Weighted Anderson clusters for a spin-½ Heisenberg branched chain with five sites and two pendant spins per cell

Each cell n ∈ ℤ has spins aₙ, bₙ, cₙ, dₙ and fₙ of length ½ (ħ = 1), and

H = Σₙ [aₙ·bₙ + 2 (bₙ·cₙ + bₙ·fₙ + fₙ·bₙ₊₁ + cₙ·dₙ)].

Bound the ground-state energy per cell, e, by sharing each coupling among its copies in a finite cluster, equally and then optimally.

Gaps and percentage ranges come from the printed, rounded bounds, and the ranges are rounded outwards (lower ends down, upper ends up).

If the translates of K add up to H, then e is at least K's lowest level. All bounds are verified and rounded outwards. On the consecutive sites f₁, a₂, b₂, c₂, d₂, f₂ (written f₁…f₂), equal shares give

K = a₂·b₂ + 2 (b₂·c₂ + b₂·f₂ + f₁·b₂ + c₂·d₂).

The sectors of K begin at −3.467 for total spin 0 (5 multiplets), −3.87001 for 1 (9), −2.312 for 2 (5) and 2.25 for 3 (1). So e ≥ −3.871.

On f₁…b₃, equal shares give

K = (1/2) (a₂·b₂ + a₃·b₃) + 2 (b₂·c₂ + b₂·f₂ + c₂·d₂) + f₁·b₂ + f₂·b₃.

The sectors of K begin at −3.812 for total spin 0 (14 multiplets), −3.951 for 1 (28), −3.280 for 2 (20), −1.659 for 3 (7) and 2.25 for 4 (1). So e ≥ −3.951.

The lowest multiplet has ⟨a₂·b₂⟩ = −0.19 and ⟨a₃·b₃⟩ = −0.52; ⟨f₁·b₂⟩ = −0.353 and ⟨f₂·b₃⟩ = −0.377. To first order, moving part of a positive coupling to a copy with a higher mean raises the level. Optimizing and rounding gives

K = 0.95 a₂·b₂ + 0.05 a₃·b₃ + 2 b₂·c₂ + 2 b₂·f₂ + 1.7 f₁·b₂ + 0.3 f₂·b₃ + 2 c₂·d₂.

The sectors of K begin at −3.840 for total spin 0, −3.859 for 1, −3.667 for 2, −2.128 for 3 and 2.25 for 4. So e ≥ −3.859.

Matrix-product states of bond dimension χ give e ≤ −3.420 (χ = 2), −3.692 (χ = 4), −3.709 (χ = 8) and −3.710 (χ = 16 to 48). For 13 of the 35 clusters tried, picked by their results, the table has the lower bound with equal shares, that level's total spin, and the bound with optimized shares. A gap is the distance to −3.710 as a fraction of |e| ≈ 3.710.

cluster | spins | states | equal shares | total spin | gap | optimized | gap | time
f₁…f₂ | 6 | 64 | −3.871 | 1 | 4.3% | −3.871 | 4.3% | 0.01 s
d₁…f₂ | 7 | 128 | −3.871 | degenerate | 4.3% | −3.871 | 4.3% | 0.02 s
a₁…c₂ | 8 | 256 | −4.257 | 1 | 15% | −4.120 | 11% | 0.04 s
b₁…d₂ | 8 | 256 | −4.268 | 0 | 15% | −4.268 | 15% | 0.04 s
c₁…f₂ | 8 | 256 | −3.959 | 1 | 6.7% | −3.871 | 4.3% | 0.04 s
d₁…a₃ | 8 | 256 | −3.871 | degenerate | 4.3% | −3.871 | 4.3% | 0.02 s
f₁…b₃ | 8 | 256 | −3.951 | 1 | 6.5% | −3.859 | 4.0% | 0.07 s
f₁…c₃ | 9 | 512 | −4.157 | 3/2 | 12% | −3.856 | 3.9% | 0.05 s
a₁…f₂ | 10 | 1024 | −3.932 | 1 | 6.0% | −3.850 | 3.8% | 0.1 s
f₁…f₃ | 11 | 2048 | −3.807 | 3/2 | 2.6% | −3.775 | 1.8% | 0.2 s
d₁…f₃ | 12 | 4096 | −3.807 | degenerate | 2.6% | −3.775 | 1.8% | 0.3 s
f₁…b₄ | 13 | 8192 | −3.863 | 3/2 | 4.1% | −3.770 | 1.6% | 0.5 s
f₁…c₄ | 14 | 16384 | −3.984 | 2 | 7.4% | −3.770 | 1.6% | 2 s

So −3.770 ≤ e ≤ −3.710. The lower bound comes from the row f₁…c₄, whose shares are listed below. The cluster b₁…d₂, which cuts a₁·b₁, f₀·b₁ on the left and b₂·f₂ on the right, leaves an optimized gap of 0.558, which is 3.7 times the 0.149 of f₁…b₃, which cuts b₁·f₁ on the left and b₃·c₃, b₃·f₃ on the right. On f₁…f₃ optimizing gains 0.032. With the rest kept equal, reweighting aₙ·bₙ alone recovers under 0.1% of the unrounded gain; bₙ·cₙ, bₙ·fₙ, fₙ·bₙ₊₁ and cₙ·dₙ alone, over 99.9%.

On f₁…c₄, the rounded shares below, listed from left to right, prove e ≥ −3.770. At the optimum, some state of the lowest level gives all copies of a term one mean. The means are uncertified.

term | copies' means at equal shares | new shares | common mean at the optimum | trial state
aₙ·bₙ | −0.23, −0.24, −0.27 | 0.46, 0.52, 0.02 | −0.287 | −0.311
bₙ·cₙ | −0.15, −0.16, −0.60 | 0.93, 1.06, 0.01 | −0.233 | −0.236
bₙ·fₙ | −0.51, −0.56 | 1.13, 0.87 | −0.420 | −0.392
fₙ·bₙ₊₁ | −0.40, −0.26, −0.27 | 0.68, 1.2, 0.12 | −0.406 | −0.392
cₙ·dₙ | −0.72, −0.72 | 0.94, 1.06 | −0.683 | −0.680

The classical energy is −2.25, so fluctuations deepen it by 64.8 to 67.6%. Linear spin-wave theory gives −3.4892, above [−3.770, −3.710].

With coupling J on bₙ·cₙ, bₙ·fₙ, fₙ·bₙ₊₁ and cₙ·dₙ, the cluster f₁…b₃ has these rounded best shares. The upper bounds use χ ≤ 16.

J | equal-share bound | shares of aₙ·bₙ | fₙ·bₙ₊₁ | e ≥ | e ≤
0.5 | −1.363 | 1, 0 | 0.5, 0 | −1.3033 | −1.2956
1 | −2.189 | 1, 0 | 1, 0 | −2.097 | −2.048
3 | −5.767 | 1, 0 | 2.5, 0.5 | −5.684 | −5.425
4 | −7.608 | 1, 0 | 3.5, 0.5 | −7.518 | −7.157